The one-dimensional soft-Coulomb model of H₅⁺

Four electrons on a continuous line repel by w(r) = 1/√(r² + 2.25), in atomic units. Fixed nuclei of charges 1, 1, 1, 1 and 1 at x = −3.75, −2.25, −0.75, 2.25 and 3.75 attract each with v(x) = −1/√((x + 3.75)² + 2.25) − 1/√((x + 2.25)² + 2.25) − 1/√((x + 0.75)² + 2.25) − 1/√((x − 2.25)² + 2.25) − 1/√((x − 3.75)² + 2.25). E is the lowest singlet, and E′ the second singlet. Nuclear repulsion is not included.

Bounds, including those on v, orbital energies and Onsager's cost, are rounded outwards (lower ones down, upper ones up). Gaps and the percentage recovered come from the printed numbers.

Cutting the line at ±16 with Neumann conditions can only lower E, and v ≥ −0.324 outside. With one, two, three or four electrons out there, their repulsion dropped and the rest bounded as below, the energy is at least −4.323 − 0.324 = −4.647, −3.269 − 2 × 0.324 = −3.917, −1.840 − 3 × 0.324 = −2.812 or −4 × 0.324 = −1.296. So a lower bound for |x| < 16 holds on the whole line, up to −4.647.

At the nuclei, v(−3.75) = −2/3 − 1/√4.5 − 1/√11.25 − 1/√38.25 − 1/√58.5 = −1.729, v(−2.25) = −1/√4.5 − 2/3 − 1/√4.5 − 1/√22.5 − 1/√38.25 = −1.982, v(−0.75) = −1/√11.25 − 1/√4.5 − 2/3 − 1/√11.25 − 1/√22.5 = −1.945, v(2.25) = −1/√38.25 − 1/√22.5 − 1/√11.25 − 2/3 − 1/√4.5 = −1.809 and v(3.75) = −1/√58.5 − 1/√38.25 − 1/√22.5 − 1/√4.5 − 2/3 = −1.641. Inside the cuts, orbitals 1 to 6 have energies of at least −1.840, −1.634, −1.419, −1.165, −0.938, −0.746. Dropping w gives E ≥ −2 × 1.840 − 2 × 1.634 = −6.948.

Onsager: w is positive definite, so the four electrons with countercharges 0.8, 0.7, 0.8, 0.9 and 0.7 at −3.75, −2.25, −0.75, 2.25 and 3.75 have energy ≥ 0, self-terms included. In place of their repulsion, v becomes −0.2/√((x + 3.75)² + 2.25) − 0.3/√((x + 2.25)² + 2.25) − 0.2/√((x + 0.75)² + 2.25) − 0.1/√((x − 2.25)² + 2.25) − 0.3/√((x − 3.75)² + 2.25), at a cost of ½(4 + 0.8² + 0.7² + 0.8² + 0.9² + 0.7²)w(0) + 1.75w(1.5) + 1.36w(3) + 1.19w(4.5) + 1.21w(6) + 0.56w(7.5) ≤ 4.107. The new levels inside the cuts give E ≥ −2 × 0.376 − 2 × 0.277 − 4.107 = −5.413, recovering 80% of w's effect (about 1.93).

A preliminary trial state gives E ≤ −5.01. Bazley's inequality w ≥ P[P(w + c)⁻¹P]⁻¹P − c holds for any projection P and shift c > 0. If P keeps the orbital products with energy under the cutoff −5.01 + 6c, all others stay at or above −5.01, and a finite matrix gives the bound. Projected singly, the pairs in the orbitals (1,1,2,2), even or odd under exchange, would trade means for harmonic means:
pair | number | ⟨w⟩ | 1/⟨1/(w + 0.05)⟩ − 0.05
(1,1) even | 1 | 0.478 | 0.429
(1,2) odd | 3 | 0.341 − 0.066 ≈ 0.275 | 0.248
(1,2) even | 1 | 0.341 + 0.066 ≈ 0.407 | 0.343
(2,2) even | 1 | 0.400 | 0.317
First order is about −6.948 + 0.478 + 3 × 0.275 + 0.407 + 0.400 ≈ −4.838. The cutoff −4.71 keeps 219 singlets and gives −5.019. The best trial state's main configurations in the first eight orbitals have these uncertified weights.
orbitals | energy | in that matrix's lowest state | in the best trial state
(1,1,2,2) | −2 × 1.840 − 2 × 1.634 = −6.948 | 0.6786 | 0.6771
(1,2,2,3) | −1.840 − 2 × 1.634 − 1.419 = −6.527 | 0.1209 | 0.1204
(1,1,2,4) | −2 × 1.840 − 1.634 − 1.165 = −6.479 | 0.1072 | 0.1075
(1,1,2,3) | −2 × 1.840 − 1.634 − 1.419 = −6.733 | 0.0459 | 0.0457
(1,2,2,5) | −1.840 − 2 × 1.634 − 0.938 = −6.046 | 0.0072 | 0.0074
(1,1,3,3) | −2 × 1.840 − 2 × 1.419 = −6.518 | 0.0067 | 0.0068
(1,1,2,6) | −2 × 1.840 − 1.634 − 0.746 = −6.060 | 0.0056 | 0.0058
all others | – | 0.0279 | 0.0293

Rayleigh–Ritz with walls at ±16 gives upper bounds, and gaps are relative to w's effect, 1.93.
c | cutoff | Neumann states | lower | upper | gap | time
0.05 | −4.71 | 219 | −5.0181 | −5.0154 | 0.14% | 0.11 s
0.2 | −3.81 | 862 | −5.01644 | −5.01582 | 0.032% | 0.47 s
With fewer states, Neumann cuts at ±5 give −5.154 inside but only −5.903 outside, and walls there give −4.837. Neumann cuts at ±8 give −5.018 inside but only −5.030 outside, and walls there give −5.014. Altogether −5.01644 ≤ E ≤ −5.01582.

The same method encloses the other state.
state | bound without w (inside the cuts) | main orbitals and weight | lower | upper | minus E
second singlet | −6.733 | (1,1,2,3), 47% | −4.78469 | −4.78400 | [0.23113, 0.23244]

Moving the five nuclei gives:
spacings | nuclear repulsion | that plus E | E′ − E
0.5, 0.5, 2, 0.5 | 4.3970 | [−1.6617, −1.6605] | [0.3519, 0.3542]
1, 1, 2.5, 1 | 3.5294 | [−1.98012, −1.97930] | [0.30017, 0.30229]
1.5, 1.5, 3, 1.5 | 2.8862603 | [−2.13018, −2.12955] | [0.23113, 0.23244]
2, 2, 3.5, 2 | 2.4130 | [−2.1829, −2.1817] | [0.1681, 0.1718]
3, 3, 4.5, 3 | 1.7906 | [−2.15613, −2.15517] | [0.08678, 0.08934]
So along this path the total has a local minimum between (1.5, 1.5, 3, 1.5) and (3, 3, 4.5, 3).